Classical Heisenberg spins on the kagome bilayer, with J₁, J₁′, J₂ and J₄

The infinite kagome bilayer consists of the integer points (x, y, z) with z = 0 or 1, and x and y not both even, with metric R² = x² + xy + y² + z². Each site has a classical unit vector S in three dimensions, and H = Σ J Sᵢ·Sⱼ, counting each pair once, with couplings labelled by symmetry class.

class | R² | example | pairs per site
1 | 1 | (1,0,0) to (0,1,0), Δz = 0 | 2
1′ | 1 | (1,0,0) to (1,0,1), Δz = ±1 | 1/2
2 | 2 | (0,1,0) to (1,0,1) | 2
4 | 4 | (−1,0,0) to (0,1,1), Δz = ±1 | 2

Bound the ground-state energy per site, E₀, for (J₁, J₁′, J₂, J₄) = (4, −3, 1, 1), (8, −6, 3, −1), (−4, −3, −2, 4) and (−8, −3, 3, 2).

Upper bounds given as decimals are rounded up. Gaps come from the printed bounds.

The Luttinger–Tisza method relaxes |S| = 1 on every site to ⟨|S|²⟩ = 1 on average. The energy is then a quadratic form in Fourier modes, so E₀ ≥ min λ(k), where λ is the lowest eigenvalue of Λ = ½ Σ J e^(ik·r), summed over the separations r from one sublattice to another. Here k·r = ux + vy, and the sublattices are those of (0,1,0), (1,0,0), (0,1,1), (1,0,1), (1,1,0) and (1,1,1). The nonzero upper entries are
Λ₁₂ = Λ₃₄ = J₁ cos(u−v)
Λ₁₃ = Λ₂₄ = Λ₅₆ = (1/2)J₁′
Λ₁₄ = Λ₂₃ = J₂ cos(u−v) + J₄ cos(u+v)
Λ₁₅ = Λ₃₆ = J₁ cos u
Λ₁₆ = Λ₃₅ = J₂ cos u + J₄ cos(u−2v)
Λ₂₅ = Λ₄₆ = J₁ cos v
Λ₂₆ = Λ₄₅ = J₂ cos v + J₄ cos(2u−v)

Symmetric points of the zone, with some exact eigenvalues, are:
k₁ = (0°, 0°): (4J₁ − J₁′ − 4J₂ − 4J₄)/2, (J₁′ − 2J₁ − 2J₂ − 2J₄)/2 (×2), (2J₂ + 2J₄ − 2J₁ − J₁′)/2 (×2), (4J₁ + J₁′ + 4J₂ + 4J₄)/2
k₂ = (90°, 0°): (2J₂ − 2J₁ − J₁′ − 2J₄)/2, −J₁′/2, (J₁′ + 2J₄ − 2J₁ − 2J₂)/2, J₁′/2, (2J₁ − J₁′ − 2J₂ + 2J₄)/2, (2J₁ + J₁′ + 2J₂ − 2J₄)/2
k₃ = (−60°, 60°): (2J₂ − 2J₁ − J₁′ − 4J₄)/2, (J₁ + J₁′ + J₂ − 2J₄)/2 (×2), (J₁ − J₁′ − J₂ + 2J₄)/2 (×2), (J₁′ + 4J₄ − 2J₁ − 2J₂)/2

For (4, −3, 1, 1), in terms of each class's mean C = ⟨Sᵢ·Sⱼ⟩, the energy per site is E = 8C₁ − (3/2)C₁′ + 2C₂ + 2C₄ ≥ −27/2. A squared sum of the spins a, b, c, … of a cluster is never negative, and averaging it over the cluster's symmetry images constrains these means. Brackets give the classes of its pairs.
On the equilateral triangle a (1,0,0), b (0,1,0), c (1,1,0) [all pairs in class 1], ⟨|a + b + c|²⟩ = 3 + 6C₁, so L₁ = 1 + 2C₁ ≥ 0.
On the triangle a (−1,1,0), b (0,1,0), c (1,0,1) [ab in class 1; bc in 2; ac in 4], L₂ = ⟨|a + b + c|²⟩ = 3 + 2C₁ + 2C₂ + 2C₄ ≥ 0. So E + 15/2 = 3L₁ + L₂ + (3/2)(1 − C₁′) ≥ 0.
In floating point, λ = −15/2, −11/2, −9/2 at the symmetric points. The least found is −15/2, at k₁.
Coplanar spins at azimuth k·r + φ on the site at r (one φ for each sublattice), with k = (0°, 0°), φ = (0°, 120°, 0°, 120°, −120°, −120°), all at polar angle 90° (as whenever none is given), have C = (−1/2, 1, −1/2, −1/2) and E = −15/2. So E₀ = −15/2. Relative to the size of the upper bound, the gaps were 80% (bonds) and 0 (squares). The lower bound used only ⟨|S|²⟩ = 1, so it holds for every mode. The uniform mode has eigenvalue 21/2, so at magnetization M, E ≥ −15/2 + 18M², and a field h ≥ 36, which adds −hM, saturates the spins.

For (8, −6, 3, −1), E = 16C₁ − 3C₁′ + 6C₂ − 2C₄ ≥ −27.
On (1,0,0), (0,1,0), (1,1,1) [ab in 1; ac, bc in 2], L₃ = ⟨|a + b + c|²⟩ = 3 + 2C₁ + 4C₂ ≥ 0. So E + 16 = (13/2)L₁ + (3/2)L₃ + 3(1 − C₁′) + 2(1 − C₄) ≥ 0.
Here λ = −13, −15, −16 at the symmetric points. The least found is −16, at k₃.
Coplanar spins with k = (60°, −60°), φ = (0°, 0°, 0°, 0°, 180°, 180°) have C = (−1/2, 1, −1/2, 1) and E = −16. So E₀ = −16. The gaps were 69% (bonds) and 0 (squares).

For (−4, −3, −2, 4), E = −8C₁ − (3/2)C₁′ − 4C₂ + 8C₄ ≥ −43/2.
On the square a (1,0,0), b (0,1,0), c (1,0,1), d (0,1,1) [ab, cd in 1; ac, bd in 1′; ad, bc in 2], ⟨|a − b − c + d|²⟩ = 4 − 4C₁ − 4C₁′ + 4C₂, so L₄ = 1 − C₁ − C₁′ + C₂ ≥ 0.
On the tetrahedron a (0,−1,0), b (1,0,0), c (−1,1,0), d (1,0,1) [bd in 1′; ab, ac, bc in a further class 3, with R² = 3; ad, cd in 4], ⟨|2a − b + 2c + 3d|²⟩ = 18 − 6C₁′ + 24C₄, so L₅ = 3 − C₁′ + 4C₄ ≥ 0.
On the tetrahedron a (1,0,0), b (0,1,0), c (1,−1,1), d (1,0,1) [ab, cd in 1; ad in 1′; ac, bd in 2; bc in 4], ⟨|2b + 2c − a − d|²⟩ = 10 − 8C₁ + 2C₁′ − 8C₂ + 8C₄, so L₆ = 5 − 4C₁ + C₁′ − 4C₂ + 4C₄ ≥ 0. So E + 23/2 = 2L₄ + (1/2)L₅ + (3/2)L₆ + (1/2)(1 − C₁′) ≥ 0.
Here λ = −21/2, −23/2, −17/2 at the symmetric points. The least found is −23/2, at k₂.
Collinear spins with k = (0°, 0°), φ = (0°, 0°, 180°, 180°, 0°, 180°) have C = (1, −1, −1, −1) and E = −21/2. Coplanar spins with k = (−90°, 90°), φ = (0°, 180°, 0°, 180°, 180°, 180°) and polar angles (149°, 149°, 31°, 31°, 180°, 0°) have C = (0.90478, −0.64631, −0.72794, −0.90478) and E ≤ −10.5952. Noncoplanar spins, optimized in the 24-site cell with periods (4,0,0), (0,4,0) (directions not listed), have C = (1/2, 1, 1/2, −1/2) and E = −23/2. So E₀ = −23/2. The gaps were 87% (bonds) and 0 (squares).

For (−8, −3, 3, 2), E = −16C₁ − (3/2)C₁′ + 6C₂ + 4C₄ ≥ −55/2. Better, E + 49/2 = (3/2)L₄ + (29/2)(1 − C₁) + (9/2)(1 + C₂) + 4(1 + C₄) ≥ 0.
Here λ = −49/2, −17/2, −6 at the symmetric points. The least found is −49/2, at k₁.
Collinear spins with k = (0°, 0°), φ = (0°, 0°, 180°, 180°, 0°, 180°) have C = (1, −1, −1, −1) and E = −49/2. So E₀ = −49/2. The gaps were 12% (bonds) and 0 (squares).